Density inequalities against level counting for U

In atomic units and in the continuum, 92 electrons around a fixed charge 92 have H = Σ (pᵢ²/2 − 92/rᵢ) + Σ 1/rᵢⱼ, with 4186 pairs. Bound the lowest energy E.

Final and intermediate bounds are rounded outwards (lower ones down, upper ones up) unless marked ≈, with the constant K rounded down. Gaps come from the printed bounds.

1. No repulsion. The kinetic energy at density ρ is at least K∫ρ^(5/3) (Lieb–Thirring), with K = 2.23 (Frank, Hundertmark, Jex and Nam), and Kρ^(5/3) − Wρ ≥ −cW₊^(5/2) with c = 0.4(0.6/K)^(3/2). Here c ≤ 0.0559. Write 92/r = W + 92/0.45, so that W > 0 only for r < 0.45 and ∫W₊^(5/2) = (5π²/4)·92^(5/2)·√0.45 ≤ 671900. Then E ≥ −0.0559·671900 − 92·92/0.45 ≥ −56370.

2. Screening. By Lieb and Oxford, Σ 1/rᵢⱼ averages at least the Hartree energy D less 1.68∫ρ^(4/3). Since 1.68ρ^(4/3) ≤ 0.06ρ^(5/3) + 0.84²ρ/0.06, that costs 0.84²·92/0.06 ≤ 1082 and leaves K = 2.17, with c ≤ 0.0582. By convexity D ≥ ∫ρu/r − ½∫u′²dr for any u(r) with u(0) = 0.
Take u = 92 − 92(1 − x)² for x = r/0.4 below 1, and u = 92 beyond. Then (92 − u)/r = W, with W = 92(1 − x)²/r inside and W = 0 outside.
½∫u′²dr = (92²·4/3)/0.8 ≤ 14110 and ∫W₊^(5/2) = 4π·(512/693)·92^(5/2)·√0.4 ≤ 476800, so
E ≥ −0.0582·476800 − 14110 − 1082 ≥ −42950.
With u = 92 − 92e^(−6.3r) the potential left over has rW = 92e^(−6.3r).
½∫u′²dr = 92²·6.3/4 ≤ 13340 and ∫W₊^(5/2) = 4π·92^(5/2)·√(π/15.75) ≤ 455700, so
E ≥ −0.0582·455700 − 13340 − 1082 ≥ −40950.

3. Counting levels instead. Without repulsion the electrons fill the shells −4232/n² as 2, 8, 18, 32, 32, and E ≥ −4232·(2 + 8/4 + 18/9 + 32/16 + 32/25) ≥ −39280.

4. A trial state. For this bound, take the filling 1s² 2p⁶ 2s² 3d¹⁰ 3s² 3p⁶ 4f¹⁴ 4s² 4p⁶ 4d¹⁰ 5g¹⁸ 5s² 5p⁶ 5d⁶, which needn't be the atom's own. Average over determinants and drop exchange. By Newton's theorem each pair repels by at most ⟨1/r⟩ of its later member, so each subshell sees a point charge Z* and can be hydrogenic. Within a nodeless one there is a further factor 1 − C(4n, 2n)/16ⁿ, at most 5/8 for 1s, 0.73 for 2p, 0.78 for 3d, 0.81 for 4f and 0.83 for 5g. Some combination of hydrogenic 3d, 4d and 5d is orthogonal to the 3d and 4d already chosen, and serves as 5d with energy at most −Z*²/50; likewise for 2s, 3s, 3p, 4s, 4p, 4d, 5s and 5p.
1s²: Z* = 92 − 5/16 = 91.6875, energy −2·91.6875²/2 ≤ −8406
2p⁶: Z* = 92 − 2 − 2.5·0.73 = 88.175, energy −6·88.175²/8 ≤ −5831
2s²: Z* = 92 − 8 − 0.5 = 83.5, energy −2·83.5²/8 ≤ −1743
3d¹⁰: Z* = 92 − 10 − 4.5·0.78 = 78.49, energy −10·78.49²/18 ≤ −3422
3s²: Z* = 92 − 20 − 0.5 = 71.5, energy −2·71.5²/18 ≤ −568
3p⁶: Z* = 92 − 22 − 2.5 = 67.5, energy −6·67.5²/18 ≤ −1518
4f¹⁴: Z* = 92 − 28 − 6.5·0.81 = 58.735, energy −14·58.735²/32 ≤ −1509
4s²: Z* = 92 − 42 − 0.5 = 49.5, energy −2·49.5²/32 ≤ −153
4p⁶: Z* = 92 − 44 − 2.5 = 45.5, energy −6·45.5²/32 ≤ −388
4d¹⁰: Z* = 92 − 50 − 4.5 = 37.5, energy −10·37.5²/32 ≤ −439
5g¹⁸: Z* = 92 − 60 − 8.5·0.83 = 24.945, energy −18·24.945²/50 ≤ −224
5s²: Z* = 92 − 78 − 0.5 = 13.5, energy −2·13.5²/50 ≤ −7.2
5p⁶: Z* = 92 − 80 − 2.5 = 9.5, energy −6·9.5²/50 ≤ −10
5d⁶: Z* = 92 − 86 − 2.5 = 3.5, energy −6·3.5²/50 ≤ −1.4
The sum is −24219.6, and rounding up, E ≤ −24210.

Result: −39280 ≤ E ≤ −24210. Relative to the trial state's total binding, 24210, the gaps are 133% (Lieb–Thirring), 77.4% (quadratic screening), 69.1% (exponential screening) and 62.2% (bare shells). A numerical mean field gives −25660 (uncertified), 13620 above the lower bound and 1450 below the upper. Steps 1 and 3 bound the same operator, and step 1 is 17090 lower. With its radius retuned it scales as 1/K, so the semiclassical K = 2.871 would give −56370·2.23/2.871 ≈ −43800. Screening wins back 15420, which is less than that loss of 17090.

Second case. Density inequalities against level counting for Cf⁶⁺. 92 electrons around a fixed charge 98 have H = Σ (pᵢ²/2 − 98/rᵢ) + Σ 1/rᵢⱼ, with 4186 pairs.

1. No repulsion. Here c ≤ 0.0559. Write 98/r = W + 98/0.42, so that W > 0 only for r < 0.42 and ∫W₊^(5/2) = (5π²/4)·98^(5/2)·√0.42 ≤ 760200. Then E ≥ −0.0559·760200 − 92·98/0.42 ≥ −63970.

2. Screening. By Lieb and Oxford, Σ 1/rᵢⱼ averages at least the Hartree energy D less 1.68∫ρ^(4/3). Since 1.68ρ^(4/3) ≤ 0.05ρ^(5/3) + 0.84²ρ/0.05, that costs 0.84²·92/0.05 ≤ 1299 and leaves K = 2.18, with c ≤ 0.0578. By convexity D ≥ ∫ρu/r − ½∫u′²dr for any u(r) with u(0) = 0.
Take u = 98 − 6x − 98(1 − x)² for x = r/0.4 below 1, and u = 92 beyond. Then (98 − u)/r = W + 6/0.4, with W = 98(1 − x)²/r inside and W ≤ 0 outside.
½∫u′²dr = (98²·4/3 − 2·6·98 + 6²)/0.8 ≤ 14590 and ∫W₊^(5/2) = 4π·(512/693)·98^(5/2)·√0.4 ≤ 558300, so
E ≥ −0.0578·558300 − 14590 − 92·6/0.4 − 1299 ≥ −49540.
Take u = 98 − 6x − 98(1 − x)⁴ for x = r/0.7 below 1, and u = 92 beyond. Then (98 − u)/r = W + 6/0.7, with W = 98(1 − x)⁴/r inside and W ≤ 0 outside.
½∫u′²dr = (98²·16/7 − 2·6·98 + 6²)/1.4 ≤ 14870 and ∫W₊^(5/2) = 4π·(524288/969969)·98^(5/2)·√0.7 ≤ 540400, so
E ≥ −0.0578·540400 − 14870 − 92·6/0.7 − 1299 ≥ −48200.

3. Counting levels instead. Without repulsion the electrons fill the shells −4802/n² as 2, 8, 18, 32, 32, and E ≥ −4802·(2 + 8/4 + 18/9 + 32/16 + 32/25) ≥ −44570.

4. A trial state.
1s²: Z* = 98 − 5/16 = 97.6875, energy −2·97.6875²/2 ≤ −9542
2p⁶: Z* = 98 − 2 − 2.5·0.73 = 94.175, energy −6·94.175²/8 ≤ −6651
2s²: Z* = 98 − 8 − 0.5 = 89.5, energy −2·89.5²/8 ≤ −2002
3d¹⁰: Z* = 98 − 10 − 4.5·0.78 = 84.49, energy −10·84.49²/18 ≤ −3965
3s²: Z* = 98 − 20 − 0.5 = 77.5, energy −2·77.5²/18 ≤ −667
3p⁶: Z* = 98 − 22 − 2.5 = 73.5, energy −6·73.5²/18 ≤ −1800
4f¹⁴: Z* = 98 − 28 − 6.5·0.81 = 64.735, energy −14·64.735²/32 ≤ −1833
4s²: Z* = 98 − 42 − 0.5 = 55.5, energy −2·55.5²/32 ≤ −192
4p⁶: Z* = 98 − 44 − 2.5 = 51.5, energy −6·51.5²/32 ≤ −497
4d¹⁰: Z* = 98 − 50 − 4.5 = 43.5, energy −10·43.5²/32 ≤ −591
5g¹⁸: Z* = 98 − 60 − 8.5·0.83 = 30.945, energy −18·30.945²/50 ≤ −344
5s²: Z* = 98 − 78 − 0.5 = 19.5, energy −2·19.5²/50 ≤ −15
5p⁶: Z* = 98 − 80 − 2.5 = 15.5, energy −6·15.5²/50 ≤ −28
5d⁶: Z* = 98 − 86 − 2.5 = 9.5, energy −6·9.5²/50 ≤ −10
The sum is −28137, and rounding up, E ≤ −28130.

Result: −44570 ≤ E ≤ −28130. Relative to the trial state's total binding, 28130, the gaps are 127% (Lieb–Thirring), 76.1% (quadratic screening), 71.3% (quartic screening) and 58.4% (bare shells). A numerical mean field gives −29810 (uncertified). Steps 1 and 3 bound the same operator, and step 1 is 19400 lower. With its radius retuned it scales as 1/K, so the semiclassical K = 2.871 would give −63970·2.23/2.871 ≈ −49700. Screening wins back 15770, which is less than that loss of 19400.